Two-sided Dirac bounds for a muon bound to a uniformly charged Ni nucleus

In the continuum in three dimensions (ħ = c = 1, unit mass), the radial Dirac equations are G′ + κG/r = (1 + E − V)F and F′ − κF/r = (1 − E + V)G, with V = −0.204(3 − r²/6.76)/5.2 for r < 2.6 and −0.204/r beyond. This models a fixed nucleus with Z = 28, with rounded parameters and no other forces, and mc² is taken as 105.7 MeV. Bound the lowest level above −1 for κ = −1 (1s1/2), κ = −2 (2p3/2) and κ = 1 (2p1/2). Errors are relative to the binding energy 1 − E.

Bounds are rounded outwards (lower ones down, upper ones up). Errors come from the printed numbers.

Eliminating F shows that Q = ∫[(G′ + κG/r)²/(1 + E − V) + (1 − E + V)G²] dr vanishes on an eigenfunction. Its denominator is positive for E > −1, as V ≤ 0. Completing the square with any guess y(r) for −F/G gives Q ≥ ∫(1 + y²)(L − E)G² dr, where L = V + (1 − y² + y′ − 2κy/r)/(1 + y²). So E ≥ inf L. Since Q falls as E rises, any G with Q < 0 at a trial energy under 1 puts a level below it (Talman's minimax). Averages are taken in G². From a simple start, and with coefficients from convex optimization, each step adds the term that does best and can be rounded and proved in interval arithmetic, with near ties going to the shorter formula. A few of the others, picked by rank, are compared with it, using unrounded and uncertified optima. The tables give L at a few radii, the lower bound's error, and the time to round and prove it. Errors are measured from the middle of a validated node count's interval.

Take κ = −1 (1s1/2). As V ≥ −0.204/r, E ≥ √(1 − 0.204²) ≥ 0.9789 (13%).
1. With y = 0.103, L = V + (0.989391 + 0.206/r)/1.010609 ≥ 0.9789, tightest at r ≈ 2.6.
2. Adding r/√(4 + r²) removes 53% of the error. That gain would be 69% as large with r e^(−r) and under 1% with r/(0.2 + r). The constant drops out. With y = 0.0993r/√(4 + r²), y′ + 2y/r = 0.1986(6 + r²)/(4 + r²)^(3/2) and L ≥ 0.9802, tightest at r ≈ 2.4 and 21.
A node count gives 0.9813668 < E < 0.9813669.
step | L(1) | L(3.8) | L(7.3) | L(13) | L(20) | error | time
1 | 1.0710 | 0.9790 | 0.9790 | 0.9790 | 0.9790 | 13% | 20 ms
2 | 1.0083 | 0.9819 | 0.9808 | 0.9804 | 0.9803 | 6.3% | 60 ms
G = r e^(−0.18r) has ⟨V⟩ ≈ −0.0345034 and ⟨0.18²/(1.98157 − V)⟩ ≈ 0.0160728, whose sum is below −0.01843, so E ≤ 0.98157 (1.1%). G = r^1.11 e^(−0.196r) has ⟨V⟩ ≈ −0.03425686 and ⟨(0.11/r − 0.196)²/(1.981391 − V)⟩ ≈ 0.01564756, whose sum is below −0.018609, so E ≤ 0.981391 (0.13%). The Schrödinger equation gives about 0.9814577, rest mass included, which these bounds exclude even without the node count.

Take κ = −2 (2p3/2). As V ≥ −0.204/r, E ≥ √(1 − (0.204/2)²) ≥ 0.9947843 (0.044%).
1. With y = 0.0511334, y′ + 4y/r = 0.2045336/r and L ≥ 0.9947843, tightest at r = ∞.
A node count gives 0.994786589 < E < 0.994786590.
step | L(6) | L(14) | L(23) | L(35) | L(60) | error | time
1 | 0.9947844 | 0.9947844 | 0.9947844 | 0.9947844 | 0.9947844 | 0.044% | 20 ms
G = r² e^(−0.1r) has ⟨V⟩ ≈ −0.010198025 and ⟨0.1²/(1.9947896 − V)⟩ ≈ 0.004987604, whose sum is below −0.0052104, so E ≤ 0.9947896 (0.058%). G = r^1.98 e^(−0.101r) has ⟨V⟩ ≈ −0.0104037486 and ⟨(0.02/r + 0.101)²/(1.99478689 − V)⟩ ≈ 0.0051906307, whose sum is below −0.00521311, so E ≤ 0.99478689 (0.0058%).

Take κ = 1 (2p1/2).
1. With y = −1.42/r + 0.049, y′ − 2y/r = 4.26/r² − 0.098/r and L ≥ 0.99457, tightest at r ≈ 19.
2. Adding r/(1 + r) removes 95% of the error. That gain would be 97% as large with 1/(2 + r). With y = −1.233/r − 0.2157 + 0.267116r/(1 + r), y′ − 2y/r = 3.699/r² + 0.4314/r − 0.267116(1 + 2r)/(1 + r)² and L ≥ 0.9947265, tightest at r ≈ 2.6, 16 and ∞.
3. Adding r/(4 + r²) removes 38% of the error. That gain would be 93% as large with r/√(1 + r²). With y = −1.234/r − 0.18 + 0.2314r/(1 + r) − 0.0334r/(4 + r²), y′ − 2y/r = 3.702/r² + 0.36/r − 0.2314(1 + 2r)/(1 + r)² + 0.0334(4 + 3r²)/(4 + r²)² and L ≥ 0.9947298, tightest at r ≈ 28.
A node count gives 0.994735180 < E < 0.994735182.
step | L(6) | L(13) | L(22) | L(35) | L(60) | error | time
1 | 0.99649 | 0.99468 | 0.99459 | 0.99471 | 0.99487 | 3.1% | 0.1 s
2 | 0.9948029 | 0.9947276 | 0.9947277 | 0.9947293 | 0.9947296 | 0.16% | 0.3 s
3 | 0.9947320 | 0.9947304 | 0.9947299 | 0.9947299 | 0.9947299 | 0.10% | 0.4 s
G = r² e^(−0.1r) has ⟨V⟩ ≈ −0.010198025 and ⟨(3/r − 0.1)²/(1.994743 − V)⟩ ≈ 0.004940953, whose sum is below −0.005257, so E ≤ 0.994743 (0.15%). G = r^1.98 e^(−0.103r) has ⟨V⟩ ≈ −0.0106095879 and ⟨(2.98/r − 0.103)²/(1.99473536 − V)⟩ ≈ 0.0053449465, whose sum is below −0.00526464, so E ≤ 0.99473536 (0.0034%).

Without the node counts, the best bounds above put E(−2) − E(−1) between 1.41 and 1.55 MeV, and E(1) − E(−2) between −0.00604 and −0.00517 MeV, which fixes the sign of this spin–orbit splitting.